Ising model on the Shastry–Sutherland lattice, with J₁, J₂, J₃, J₅ and J₆

The infinite Shastry–Sutherland lattice has sites (1,−2), (−2,−1), (2,1), (−1,2), repeated with periods (6,0) and (0,6), with metric R² = x² + y². Each site has a spin σ = ±1, and H = Σ J σᵢσⱼ, counting each pair once, with couplings labelled by symmetry class.

class | R² | example | pairs per site
1 | 8 | (4,−1) to (2,1) | 1/2
2 | 10 | (2,1) to (−1,2) | 2
3 | 20 | (−2,−1) to (2,1) | 1
5 | 34 | (1,−2) to (−4,1) | 2
6 | 36 | (−4,1) to (2,1) | 2

Bound the ground-state energy per site, E₀, for (J₁, J₂, J₃, J₅, J₆) = (−4, 2, −1, −1, 1), (−4, −2, −1, 1, 1), (12, 5, −2, −2, −1), (4, −2, 2, −1, 1), (3, −2, 1, 1, 1), (3, 2, 1, 1, 1), (3, 1, 1, −1, 1) and (6, −2, 3, 1, 1).

With spatial averages C = ⟨σᵢσⱼ⟩, the energy per site is E = (1/2)J₁C₁ + 2J₂C₂ + J₃C₃ + 2J₅C₅ + 2J₆C₆. An inequality that holds in every state of a small cluster can be averaged over all the cluster's symmetry images. That makes it a linear constraint on these moments in any configuration, periodic or not. Below, a, b, c, … are the values on a cluster's sites, in order, and brackets give the classes of their pairs. Each step adds a constraint that the last optimum violates, and minimizes E again. The steps were picked from a wider search, with the final certificate known.

For (−4, 2, −1, −1, 1), E = −2C₁ + 4C₂ − C₃ − 2C₅ + 2C₆. Term by term, E ≥ −11 at the moments (C₁, C₂, C₃, C₅, C₆) = (1, −1, 1, 1, −1).
On the triangle a (4,−1), b (2,1), c (−1,2) [ab in class 1; bc in 2; ac in 5], ⟨(b+c−a)²⟩ = 3 − 2C₁ + 2C₂ − 2C₅ ≥ 1, as the sum is odd, so L₁ = 1 − C₁ + C₂ − C₅ ≥ 0. It was −2 at the last optimum; now linear programming gives E ≥ −7 at (1, −1, 1, −1, −1).
On the triangle a (1,−2), b (2,1), c (1,4) [ab, bc in 2; ac in 6], (a+b+c)² ≥ 1 gives L₂ = 1 + 2C₂ + C₆ ≥ 0. It was −2; now E ≥ −5 at (1, 0, 1, 0, −1).
On (1,−2), (−1,2), (1,4) [bc in 1; ab in 3; ac in 6], (a−b+c)² ≥ 1 gives L₃ = 1 − C₁ − C₃ + C₆ ≥ 0. It was −2; now E ≥ −13/3 at (−1/3, −1/3, 1, 1, −1/3).
On (1,−2), (−4,1), (1,4) [ab, bc in 5; ac in 6], (a−b+c)² ≥ 1 gives L₄ = 1 − 2C₅ + C₆ ≥ 0. It was −4/3; now E ≥ −4 at (0, −1/2, 1, 1/2, 0).
On (−2,−1), (2,1), (1,4) [bc in 2; ab in 3; ac in 5], (b+c−a)² ≥ 1 gives L₅ = 1 + C₂ − C₃ − C₅ ≥ 0. It was −1; now E ≥ −11/3 at (1/3, −1/3, 1/3, 1/3, −1/3).
The certificate is E + 11/3 = (4/3)L₁ + (7/6)L₂ + (2/3)L₃ + (1/6)L₄ + (1/3)L₅, in which no term is negative. From above, a search of periodic cells suggests σ = −1 only where x − y ≡ 0, 1, 8 mod 9 (12-site cell). Per cell 2 of 6, 16 of 24, 4 of 12, 8 of 24 and 16 of 24 pairs are antiparallel, which matches the optimum, so E₀ = −11/3.
Relative to the ordering energy (a uniformly random configuration’s energy minus this one’s), 11/3, the gap went 200%, 91%, 36%, 18%, 9.1%, 0, and dropping one constraint reopens it to 36% (L₁), 64% (L₂), 36% (L₃), 9.1% (L₄) or 9.1% (L₅). For general couplings the multipliers are (J₂ + J₃ − J₁ − J₅ − 2J₆)/3 on L₁, (J₁ + 8J₂ + 2J₃ + 4J₅ + 8J₆)/12 on L₂, (2J₅ + 4J₆ − J₁ − 2J₂ − 2J₃)/6 on L₃, (J₁ − 4J₂ + 2J₃ − 8J₅ + 8J₆)/12 on L₄ and (J₁ + 2J₂ − 4J₃ − 2J₅ − 4J₆)/6 on L₅. Varying J₃ alone, the proof holds for −2 ≤ J₃ ≤ −1/2. Below −2 the structure is beaten by σ = −1 only where x ≡ 0 mod 2 (4-site cell), with moments (1, −1, 1, −1, 1). Above −1/2 it is beaten by σ = −1 only where x + y ≡ 1 mod 4 (8-site cell), with moments (1, 0, −1, 0, −1).

For (−4, −2, −1, 1, 1), E = −2C₁ − 4C₂ − C₃ + 2C₅ + 2C₆. With L₁ to L₅, E ≥ −9 at (1, 1, −1, −1, −1).
On the sites of L₁, (a−b+c)² ≥ 1 gives L₆ = 1 − C₁ − C₂ + C₅ ≥ 0. It was −2; now E ≥ −7 at (−1, 1, 1, −1, −1).
On the sites of L₂, (a−b+c)² ≥ 1 gives L₇ = 1 − 2C₂ + C₆ ≥ 0. It was −2; now E ≥ −13/3 at (−1/3, 1/3, 1, −1, −1/3).
On the sites of L₅, (a−b+c)² ≥ 1 gives L₈ = 1 − C₂ − C₃ + C₅ ≥ 0. It was −4/3; now E ≥ −4 at (0, 0, 0, −1, −1).
On the sites of L₄, (a+b+c)² ≥ 1 gives L₉ = 1 + 2C₅ + C₆ ≥ 0. It was −2; now E ≥ −11/3 at (1/3, 1/3, 1/3, −1/3, −1/3).
The certificate is E + 11/3 = (2/3)L₃ + (4/3)L₆ + (7/6)L₇ + (1/3)L₈ + (1/6)L₉. Take σ = −1 only where x − y ≡ 0, 2, 4, 5, 7 mod 9 (12-site cell). Per cell 2 of 6, 8 of 24, 4 of 12, 16 of 24 and 16 of 24 pairs are antiparallel, which matches the optimum, so E₀ = −11/3.
Relative to the ordering energy, 11/3, the gap went 145%, 91%, 18%, 9.1%, 0, and dropping one constraint reopens it to 36% (L₃), 36% (L₆), 64% (L₇), 9.1% (L₈) or 9.1% (L₉). As C₁ = 1/3 − (1/3)L₃ − (2/3)L₆ + (1/6)L₇ + (1/3)L₈ + (1/6)L₉, any configuration within ε of E₀ has 1/3 − (1/2)ε ≤ C₁ ≤ 1/3 + ε.

For (12, 5, −2, −2, −1), E = 6C₁ + 10C₂ − 2C₃ − 4C₅ − 2C₆. With L₁ to L₉, E ≥ −20 at (−1, −1, −1, 1, 1).
On (2,1), (−1,2), (1,4) [bc in 1; ab, ac in 2], (a+b+c)² ≥ 1 gives L₁₀ = 1 + C₁ + 2C₂ ≥ 0. It was −2; now E ≥ −12 at (−1, 0, 0, 1, 1).
On (−4,1), (2,1), (1,4) [bc in 2; ac in 5; ab in 6], (b+c−a)² ≥ 1 gives L₁₁ = 1 + C₂ − C₅ − C₆ ≥ 0. It was −1; now E ≥ −10 at (−1, 0, 1, 0, 1).
On the sites of L₃, (b+c−a)² ≥ 1 gives L₁₂ = 1 + C₁ − C₃ − C₆ ≥ 0. It was −2; now E ≥ −44/5 at (−3/5, −1/5, 1/5, 3/5, 1/5).
On (4,−1), (−1,2), (1,4) [bc in 1; ab, ac in 5], (b+c−a)² ≥ 1 gives L₁₃ = 1 + C₁ − 2C₅ ≥ 0. It was −4/5; now E ≥ −8 at (−1/3, −1/3, 1/3, 1/3, 1/3).
The certificate is E + 8 = L₅ + 4L₁₀ + L₁₁ + L₁₂ + L₁₃. Take σ = −1 only where y ≡ 1, 5 mod 9 (12-site cell). Per cell 4 of 6, 16 of 24, 4 of 12, 8 of 24 and 8 of 24 pairs are antiparallel, which matches the optimum, so E₀ = −8.
Relative to the ordering energy, 8, the gap went 150%, 50%, 25%, 10%, 0, and dropping one constraint reopens it to 13% (L₅), 58% (L₁₀), 13% (L₁₁), 25% (L₁₂) or 10% (L₁₃). For general couplings the multipliers are (2J₂ + 4J₆ − J₁ − 4J₃ − 2J₅)/6 on L₅, (J₁ + 4J₂ + J₃ + 2J₅ + 2J₆)/6 on L₁₀, (2J₂ + 2J₃ − J₁ − 2J₅ − 8J₆)/6 on L₁₁, (J₁ − 2J₂ − 2J₃ + 2J₅ − 4J₆)/6 on L₁₂ and (J₁ − 2J₂ + J₃ − 4J₅ + 2J₆)/6 on L₁₃. Varying J₂ alone, the proof holds for 2 ≤ J₂ ≤ 8. Below 2 the structure is beaten by σ = −1 only where x ≡ 2 mod 3 (4-site cell), with moments (−1, 0, −1, 0, 1). Above 8 it is beaten by σ = −1 only where x ≡ 0 mod 2 (4-site cell), with moments (1, −1, 1, −1, 1).

For (4, −2, 2, −1, 1), E = 2C₁ − 4C₂ + 2C₃ − 2C₅ + 2C₆. With L₁ to L₁₃, E ≥ −6 at (−1, 1, −1, 0, 1).
On (1,−2), (2,1), (−1,2) [ab, bc in 2; ac in 3], (a−b+c)² ≥ 1 gives L₁₄ = 1 − 2C₂ + C₃ ≥ 0. It was −2, but (−1, 0, −1, 0, −1) still reaches −6.
On the sites of L₃, (a+b+c)² ≥ 1 gives L₁₅ = 1 + C₁ + C₃ + C₆ ≥ 0. It was −2; now E ≥ −4 at (−1, 1/2, 0, 0, 0).
On a (1,−2), b (−2,−1), c (2,1), d (−1,2), e (1,4) [de in 1; ab, ac, bd, cd, ce in 2; ad, bc in 3; be in 5; ae in 6], ⟨(a−b−c+d+e)²⟩ = 5 + 2C₁ − 10C₂ + 4C₃ − 2C₅ + 2C₆ ≥ 1, so L₁₆ = 2 + C₁ − 5C₂ + 2C₃ − C₅ + C₆ ≥ 0. It was −3/2; now E ≥ −16/5 at (−3/5, 1/5, 1/5, 1/5, −3/5).
On a (1,−2), b (−2,−1), c (−4,1), d (2,1), e (1,4) [bc in 1; ab, ad, de in 2; bd in 3; ac, be, ce in 5; ae, cd in 6], ⟨(b+c+d−a−e)²⟩ = 5 + 2C₁ − 6C₂ + 2C₃ − 6C₅ + 4C₆ ≥ 1, so L₁₇ = 2 + C₁ − 3C₂ + C₃ − 3C₅ + 2C₆ ≥ 0. It was −4/5; now E ≥ −3 at (−1, 3/10, 2/5, −1/10, −2/5).
On a (1,−2), b (4,−1), c (2,1), d (−1,2), e (1,4) [bc, de in 1; ab, ac, cd, ce in 2; ad in 3; bd, be in 5; ae in 6], ⟨(a−b−c+d+e)²⟩ = 5 + 4C₁ − 8C₂ + 2C₃ − 4C₅ + 2C₆ ≥ 1, so L₁₈ = 2 + 2C₁ − 4C₂ + C₃ − 2C₅ + C₆ ≥ 0. It was −1; now E ≥ −8/3 at (−1/3, 1/5, −1/15, −1/15, −3/5).
The certificate is E + 8/3 = (2/3)L₁₅ + (1/3)L₁₆ + (1/3)L₁₇ + (1/3)L₁₈. Take σ = −1 only at (4,−7), (−4,−5), (−7,−4), (1,−2), (10,−1), (2,1), (5,2), (−5,4), (−2,5), (8,7), (−1,8), (7,10), with periods (18,0), (0,18) (36-site cell). Per cell 12 of 18, 32 of 72, 24 of 36, 32 of 72 and 48 of 72 pairs are antiparallel, and the moments are (−1/3, 1/9, −1/3, 1/9, −1/3), so E₀ = −8/3.
Relative to the ordering energy, 8/3, the gap went 125%, 125%, 50%, 20%, 13%, 0, and dropping one constraint reopens it to 29% (L₁₅), 9.1% (L₁₆), 7.1% (L₁₇) or 13% (L₁₈). The simpler choice of σ = −1 only where 2x + 3y ≡ 1, 5, 7, 11, 14, 16, 20, 22 mod 24 (16-site cell) has moments (−1/2, 1/4, 0, −1/4, −1/2), so the certificate's nonzero term is L₁₇ = 1/2, and it lies (1/3)·(1/2) = 1/6 above the lower bound.

For (3, −2, 1, 1, 1), E = (3/2)C₁ − 4C₂ + C₃ + 2C₅ + 2C₆. With L₁ to L₁₈, E ≥ −95/26 at (−11/13, 5/13, 1/13, −7/13, 1/13).
On the sites of L₁₃, (a+b+c)² ≥ 1 gives L₁₉ = 1 + C₁ + 2C₅ ≥ 0. It was −12/13; now E ≥ −13/4 at (−1/2, 1/4, 0, −1/4, −1/2).
The certificate is E + 13/4 = (17/16)L₇ + (5/16)L₉ + (1/4)L₁₅ + (3/8)L₁₆ + (7/8)L₁₉. Take σ = −1 only where 2x + 3y ≡ 1, 5, 7, 11, 14, 16, 20, 22 mod 24 (16-site cell). Per cell 6 of 8, 12 of 32, 8 of 16, 20 of 32 and 24 of 32 pairs are antiparallel, which matches the optimum, so E₀ = −13/4.
Relative to the ordering energy, 13/4, the gap went 12%, 0, and dropping one constraint reopens it to 4.1% (L₇), 7.7% (L₉), 7.7% (L₁₆) or 12% (L₁₉). Dropping just L₁₅ costs nothing. As C₂ = 1/4 − (3/16)L₇ + (1/16)L₉ + (1/4)L₁₅ − (1/8)L₁₆ − (1/8)L₁₉, any configuration within ε of E₀ has 1/4 − (1/3)ε ≤ C₂ ≤ 1/4 + ε.

For (3, 2, 1, 1, 1), E = (3/2)C₁ + 4C₂ + C₃ + 2C₅ + 2C₆. With L₁ to L₁₉, E ≥ −4 at (0, −1/2, −1, −1/2, 0).
On the sites of L₅, (a+b+c)² ≥ 1 gives L₂₀ = 1 + C₂ + C₃ + C₅ ≥ 0. It was −1; now E ≥ −7/2 at (−1/3, −1/3, −1/3, −1/3, −1/3).
On a (1,−2), b (−4,1), c (2,1), d (−1,2), e (1,4) [de in 1; ac, bd, cd, ce in 2; ad in 3; ab, be in 5; ae, bc in 6], ⟨(a+b+c+d+e)²⟩ = 5 + 2C₁ + 8C₂ + 2C₃ + 4C₅ + 4C₆ ≥ 1, so L₂₁ = 2 + C₁ + 4C₂ + C₃ + 2C₅ + 2C₆ ≥ 0. It was −4/3; now E ≥ −5/2 at (−1, 0, 1, 0, −1).
The certificate is E + 5/2 = L₂₁ + (1/2)(1 + C₁). Take σ = −1 only where 3x + y ≡ 1, 11 mod 12 (8-site cell). Per cell 4 of 4, 8 of 16, 0 of 8, 8 of 16 and 16 of 16 pairs are antiparallel, which matches the optimum, so E₀ = −5/2.
Relative to the ordering energy, 5/2, the gap went 60%, 40%, 0, and dropping one constraint reopens it to 40% (L₂₁). For general couplings the multipliers are J₂ + 2J₃ − 4J₆ on L₁₀, 2J₃ − 2J₆ on L₁₅, J₃ + J₅ − 2J₆ on L₁₉, 2J₆ − J₃ on L₂₁ and (J₁ − 2J₂ − 8J₃ − 2J₅ + 12J₆)/2 on (1 + C₁). Varying J₅ alone, the proof holds for 1 ≤ J₅ ≤ 3/2. Above 3/2 the structure is beaten by σ = −1 only where x ≡ 0 mod 2 (4-site cell), with moments (1, −1, 1, −1, 1).

For (3, 1, 1, −1, 1), E = (3/2)C₁ + 2C₂ + C₃ − 2C₅ + 2C₆. With L₁ to L₂₁, E ≥ −3 at (0, −1/2, −1, 1/2, 0).
On the sites of L₁₄, (a+b+c)² ≥ 1 gives L₂₂ = 1 + 2C₂ + C₃ ≥ 0. It was −1; now E ≥ −17/6 at (−1/3, −1/3, −1/3, 1/3, −1/3).
On the sites of L₁₆, ⟨(a+b+c+d+e)²⟩ = 5 + 2C₁ + 10C₂ + 4C₃ + 2C₅ + 2C₆ ≥ 1, so L₂₃ = 2 + C₁ + 5C₂ + 2C₃ + C₅ + C₆ ≥ 0. It was −2/3; now E ≥ −11/4 at (−1/2, −1/4, 0, 1/4, −1/2).
The certificate is E + 11/4 = (1/16)L₂ + (17/16)L₄ + (5/8)L₁₀ + (3/4)L₁₅ + (1/8)L₂₃. Take σ = −1 only where 2x + 3y ≡ 1, 2, 4, 5, 7, 8, 10, 11 mod 24 (16-site cell). Per cell 6 of 8, 20 of 32, 8 of 16, 12 of 32 and 24 of 32 pairs are antiparallel, which matches the optimum, so E₀ = −11/4.
Relative to the ordering energy, 11/4, the gap went 9.1%, 3.0%, 0, and dropping one constraint reopens it to 4.9% (L₄), 3.8% (L₁₅) or 3.0% (L₂₃). Dropping just L₂ or L₁₀ costs nothing. The simpler choice of σ = −1 only where 3x + y ≡ 1, 11 mod 12 (8-site cell) has moments (−1, 0, 1, 0, −1), so the certificate's nonzero term is L₂₃ = 2, and it lies (1/8)·2 = 1/4 above the lower bound.

For (6, −2, 3, 1, 1), E = 3C₁ − 4C₂ + 3C₃ + 2C₅ + 2C₆. With L₁ to L₂₃, E ≥ −30/7 at (−1/7, 1/7, −5/7, −3/7, −1/7).
On a (4,−7), b (−1,−4), c (5,−4), d (1,−2), e (7,−2), f (4,−1), g (10,−1), k (−4,1), l (2,1), m (−1,2), o (5,2), p (1,4), r (7,4), s (2,7), add these lines, whose means follow the arrows:
  4(bd + or) + 2(ce + mp) → 12C₁
  df + dl + fo + lo − (ac + eg + km + ps) → 0, in class 2
  3(cd + dm + eo + op) → 12C₃
  2(ab + bf + bk + bl + cl + el + fm + fp + fr + gr + lr + rs) + ad + ae + cg + dk + go + kp + ms + os → 32C₅
  2(bc + bm + er + pr) + af + co + de + dp + fg + kl + ls + mo → 16C₆
  2(cm + ep) − 2(ag + ks) → 0, in a further class 9, with R² = 72
Over 2¹⁴ states the least sum is −24, so L₂₄ = 6 + 3C₁ + 3C₃ + 8C₅ + 4C₆ ≥ 0. It was −4/7; now E ≥ −17/4 at (−1/4, 1/8, −3/4, −3/8, 0).
The certificate is E + 17/4 = (7/16)L₁₄ + (9/8)L₁₅ + (5/8)L₁₆ + (17/16)L₁₉ + (1/16)L₂₄. Take σ = −1 only where 2x + 3y ≡ 1, 2, 5, 8, 11, 13, 16, 19, 22, 23, 28, 31, 34, 38, 41, 44 mod 48 (32-site cell). Per cell 10 of 16, 28 of 64, 28 of 32, 44 of 64 and 32 of 64 pairs are antiparallel, which matches the optimum, so E₀ = −17/4.
Relative to the ordering energy, 17/4, the gap went 0.84%, 0, and dropping one constraint reopens it to 8.6% (L₁₅), 9.8% (L₁₆), 23% (L₁₉) or 0.84% (L₂₄). Dropping just L₁₄ costs nothing. As C₂ = 1/8 + (9/32)L₁₄ + (7/16)L₁₅ − (5/16)L₁₆ − (1/32)L₁₉ − (1/32)L₂₄, any configuration within ε of E₀ has 1/8 − (1/2)ε ≤ C₂ ≤ 1/8 + (9/14)ε.

The searches whose results were kept took 1 s.